XY network of six spins with a mode that reaches one spin

With Pauli matrices X, Y, Z, and no cut-off on the quanta, whose energy is the unit,
H = h + a†a + gV(a + a†), g = 1.5,
h = 0.25(X₁ + X₂ + X₃ + X₄ + X₅ + X₆) − 0.25(X₁X₂ + Y₁Y₂ + X₂X₃ + Y₂Y₃ + X₂X₄ + Y₂Y₄ + X₂X₅ + Y₂Y₅ + X₃X₄ + Y₃Y₄ + X₃X₅ + Y₃Y₅ + X₃X₆ + Y₃Y₆ + X₄X₅ + Y₄Y₅ + X₄X₆ + Y₄Y₆),
V = Z₆.
Enclose the lowest energy E.

Bounds are rounded outwards (lower ones down, upper ones up). Gaps come from the printed numbers.

h has the lowest level −3.975. With |A|² = A†A, dropping |a + gV|² leaves h − 2.25V² ≥ −6.225, where
V² = 1.
The bound ignores the commutators
C = [h, V] = −0.5iY₆ + 0.5i(X₃Y₆ − Y₃X₆ + X₄Y₆ − Y₄X₆),
D = [V, C] = −X₆ + X₃X₆ + Y₃Y₆ + X₄X₆ + Y₄Y₆,
C†C = 1.25 − 0.5(X₃ + X₄) + 0.5(X₃X₄ + Y₃Y₄ − Z₃Z₆ − Z₄Z₆).

Eigenstates have ⟨[H, Va]⟩ = ⟨(C − V)a − gV²⟩ = 0. Adding cg times this and its adjoint turns the square into |a + g(1 − c)V − gcC|², and leaves h − g²[(1 + c²)V² − c(1 − c)D + c²C†C]. Its lowest level, a lower bound on E for any c, is at least −6.021 at c = 0.03, −5.902 at 0.05, −5.670 at 0.1, −5.745 at 0.15 and −6.124 at 0.2 (near the best of eleven values tried, 20 ms in all). For c = 0.1 the operator is
h − 2.2725V² + 0.2025D − 0.0225C†C = −2.300625 + 0.25(X₁ + X₂ + X₅) + 0.26125(X₃ + X₄) + 0.0475X₆ − 0.25(X₁X₂ + Y₁Y₂ + X₂X₃ + Y₂Y₃ + X₂X₄ + Y₂Y₄ + X₂X₅ + Y₂Y₅ + X₃X₅ + Y₃Y₅ + X₄X₅ + Y₄Y₅) − 0.26125(X₃X₄ + Y₃Y₄) − 0.0475(X₃X₆ + Y₃Y₆ + X₄X₆ + Y₄Y₆) + 0.01125(Z₃Z₆ + Z₄Z₆).

The adiabatic bound works with the coordinate q = (a + a†)/2 instead. The zero-point energy of an oscillator of frequency κ gives a†a ≥ (1 − κ²)q² − (1 − κ)/2, and what is left can be minimized at each q. The lowest level of h + 3qV is concave in q, so it lies above its chords, and its slope is at most 3 in size. At q = 0, ±0.25, …, ±1.75 it is at least −3.975, −4.283, −4.894, −5.585, −6.302, −7.032, −7.768, −8.508. With κ = 0.1 the worst piece is −3.352 − 2.944q + 0.99q² − 0.45, at q ≈ 1.487, so E ≥ −5.991. A finer and wider grid gives −5.991 at κ = 0.1, and a coherent state at q = 1.5 gives E ≤ −5.517.

Ritz gives −4.667 with 1 quantum, −5.031 with 2, −5.407 with 4 and −5.5360 with 8. From below, E ≥ x if every 64×64 pivot Fₙ = h + n − x − (n + 1)g²VFₙ₊₁⁻¹V is positive, where a completed square shows Fₙ ≥ n/2 for large n. With that and Ritz at 26 quanta, E is in [−5.5382397, −5.5382396] (0.1 s). Relative to the shift from h's level (≈ 1.56) the gaps are 44% (square), 8.4% (commutator) and 29% (adiabatic).

uncertified means | h | D | C†C
lowest level at c = 0 | −3.97 | 3.27 | 2.92
at c = 0.1 | −3.94 | 3.02 | 2.82
Ritz state, with ⟨a†a⟩ ≈ 2.1 | −3.37 | 0.73 | 2.79

As g varies, with the lower bounds on the left:
g | square | commutator (c) | adiabatic (κ) | E | coherent state
0.375 | −4.116 | −4.064 (0.25) | −4.072 (0.82) | [−4.032, −4.031] | −3.974
0.75 | −4.538 | −4.334 (0.25) | −4.399 (0.45) | [−4.231, −4.230] | −4.033
1.125 | −5.241 | −4.793 (0.2) | −5.037 (0.2) | [−4.684, −4.683] | −4.588
1.5 | −6.225 | −5.670 (0.1) | −5.991 (0.1) | [−5.539, −5.538] | −5.517
2.25 | −9.038 | −8.332 (0.05) | −8.779 (0.05) | [−8.293, −8.292] | −8.288
3 | −12.975 | −12.260 (0.03) | −12.711 (0.05) | [−12.215, −12.214] | −12.213